Order of two Bloch levels at M in a tetragonal lattice with space group P4/nmm

A particle in the infinite continuum has H = −∇² + V, with

V = −0.3 C₁ + 0.1 C₂ − 0.3 C₃
C₁ = cos z
C₂ = sin x sin z + sin y sin z
C₃ = sin x sin y cos z

The coordinates are the phases bᵢ·r of the cell's reciprocal basis, so ∇² = ∂x² + ∂y² + 0.75∂z², with energies in units of ħ²b₁²/2m. Reciprocal vectors G = (h, j, l) have integer entries, and |G|² = h² + j² + 0.75l².

At Bloch vector k = (1/2, 1/2, 0), sector A is even under (x, y, z) → (−x + π, y, z), and odd under (y + π, x + π, −z). Sector B is even under (−y + π, −x + π, z), and odd under (−x + π, y, z). Bound their lowest levels, E_A and E_B, and Δ = E_B − E_A.

Bounds are rounded outwards (lower ones down, upper ones up), and each term in a sum's upper bound is rounded up. Percentages, and bounds on Δ for this V, come from the printed numbers.

Term by term V ≥ −(0.3×1 + 0.1×2 + 0.3×1) = −0.8, and subdividing the cell proves V ≥ v = −0.633.

Sector A has symmetrized waves of kinetic energy 0.5, 1.25, 2.5, …, of which five are needed.

function | kinetic energy t | mean square
f₁ = cos(x/2 + y/2) + sin(x/2 − y/2) | 0.5 | 1
f₂ = cos(x/2 + y/2) cos z + sin(x/2 − y/2) cos z | 1.25 | 1/2
f₃ = [sin(3x/2 + y/2) − cos(3x/2 − y/2) + sin(x/2 + 3y/2) + cos(x/2 − 3y/2)] sin z | 3.25 | 1
f₄ = [sin(3x/2 + y/2) − cos(3x/2 − y/2) − sin(x/2 + 3y/2) − cos(x/2 − 3y/2)] cos z | 3.25 | 1
f₅ = cos(3x/2 + 3y/2) cos z − sin(3x/2 − 3y/2) cos z | 5.25 | 1/2

C₁f₁ = f₂
C₂f₁ = (1/2) f₃
C₃f₁ = −(1/4) f₂ − (1/4) f₄ − (1/4) f₅
Vf₁ = −0.225 f₂ + 0.05 f₃ + 0.075 f₄ + 0.075 f₅

So f₁ has energy θ = 0.5, and squared couplings (after normalization) w₂ = 0.225²/2 = 0.0253125, w₃ = 0.05² = 0.0025, w₄ = 0.075² = 0.005625 and w₅ = 0.075²/2 = 0.0028125. Orthogonal to f₁, H ≥ t + v ≥ 1.25 − 0.633 = 0.617. By the Schur complement, any E below 0.617 with Σ w/(t + v − E) ≤ θ − E is a lower bound. At E = 0.38 the sum is 0.0253125/0.237 + 0.008125/2.237 + 0.0028125/4.237 ≤ 0.107 + 0.004 + 0.001 = 0.112, and θ − E = 0.12, so E_A ≥ 0.38. Temple's inequality, with variance Σw = 0.03625 and the second level at least 0.617, gives 0.5 − 0.03625/0.117 ≥ 0.19. V averages 0 in f₂, so f₁ + u f₂ has energy (0.5 − 0.225 u + 0.625 u²)/(1 + 0.5 u²), and u = 0.29 gives E_A ≤ 0.47.

Sector B starts at t = 0.5, 1.25, 1.25, …, of which six are needed.

function | t | mean square
g₁ = sin(x/2 + y/2) − cos(x/2 − y/2) | 0.5 | 1
g₂ = sin(x/2 + y/2) sin z − cos(x/2 − y/2) sin z | 1.25 | 1/2
g₃ = sin(x/2 + y/2) cos z − cos(x/2 − y/2) cos z | 1.25 | 1/2
g₄ = [cos(3x/2 + y/2) + sin(3x/2 − y/2) + cos(x/2 + 3y/2) − sin(x/2 − 3y/2)] cos z | 3.25 | 1
g₅ = [cos(3x/2 + y/2) + sin(3x/2 − y/2) + cos(x/2 + 3y/2) − sin(x/2 − 3y/2)] sin z | 3.25 | 1
g₆ = sin(3x/2 + 3y/2) cos z + cos(3x/2 − 3y/2) cos z | 5.25 | 1/2

C₁g₁ = g₃
C₂g₁ = −g₂ − (1/2) g₅
C₃g₁ = (1/4) g₃ + (1/4) g₄ − (1/4) g₆
Vg₁ = −0.1 g₂ − 0.375 g₃ − 0.075 g₄ − 0.05 g₅ + 0.075 g₆

Here θ = 0.5, and w₂ = 0.1²/2 = 0.005, w₃ = 0.375²/2 = 0.0703125, w₄ = 0.075² = 0.005625, w₅ = 0.05² = 0.0025 and w₆ = 0.075²/2 = 0.0028125. E must stay below 1.25 − 0.633 = 0.617. At E = 0.27 the sum is 0.0753125/0.347 + 0.008125/2.347 + 0.0028125/4.347 ≤ 0.218 + 0.004 + 0.001 = 0.223, and θ − E = 0.23, so E_B ≥ 0.27. Temple's inequality, with variance Σw = 0.08625, gives 0.5 − 0.08625/0.117 ≥ −0.24. V averages 0 in g₃, so g₁ + u g₃ has energy (0.5 − 0.375 u + 0.625 u²)/(1 + 0.5 u²), and u = 0.45 gives E_B ≤ 0.42.

So far −0.2 ≤ Δ ≤ 0.04, which leaves the order open. Now let P project on a sector's n functions of least kinetic energy, listed above or not. Ritz's upper bound ignores the rest. Schur's lower bound keeps the couplings to them, but lowers V to −0.633 among them. Aronszajn's lowers W = V + 0.633 ≥ 0 to WP(PWP)⁻¹PW, and also bounds the second level, which Temple's inequality needs.

sector | n | Ritz (upper) | Schur | Aronszajn | Temple | (upper − best lower)/splitting | time
A | 1 | 0.50 | 0.38 | 0.39 | 0.35 | 188% | 5 ms
A | 3 | 0.4676 | 0.4628 | 0.4629 | 0.4531 | 8.0% | 5 ms
A | 7 | 0.46445 | 0.46368 | 0.46370 | 0.46053 | 1.3% | 6 ms
A | 16 | 0.46378241 | 0.46378154 | 0.46378155 | 0.46377273 | 0.0015% | 7 ms
B | 1 | 0.50 | 0.27 | 0.31 | −0.24 | 324% | 6 ms
B | 3 | 0.4104 | 0.4042 | 0.4043 | 0.3919 | 10% | 5 ms
B | 8 | 0.40592 | 0.40504 | 0.40505 | 0.40140 | 1.5% | 6 ms
B | 18 | 0.405153 | 0.405124 | 0.405124 | 0.404926 | 0.049% | 6 ms
B | 41 | 0.40512645 | 0.40512642 | 0.40512642 | 0.40512613 | 5.1×10⁻⁵% | 10 ms

Hence −0.05865599 ≤ Δ ≤ −0.05865510, and B is lower. Among all the levels at this k (uncertified), E_A is shared by bands 3 and 4 and E_B is shared by bands 1 and 2.

First-order perturbation theory gives Δ = 0, missing the splitting. Second order gives 0.5 − 0.0253125/0.75 − 0.008125/2.75 − 0.0028125/4.75 ≈ 0.46270 for A, which is provably too low, by about 1.8% of |Δ|. For B it gives 0.5 − 0.0753125/0.75 − 0.008125/2.75 − 0.0028125/4.75 ≈ 0.39604, which is provably too low, by about 15% of |Δ|.

With λV in place of V, the two unrounded second-order sums predict Δ ≈ −0.06667 λ².

λ | predicted | certified Δ
−1 | −0.0667 | [−0.0587, −0.0586]
0.25 | −0.00417 | [−0.00413, −0.00412]
0.5 | −0.0167 | [−0.0161, −0.0160]
1 | −0.0667 | [−0.0587, −0.0586]
2 | −0.267 | [−0.184, −0.183]
4 | −1.07 | [−0.474, −0.473]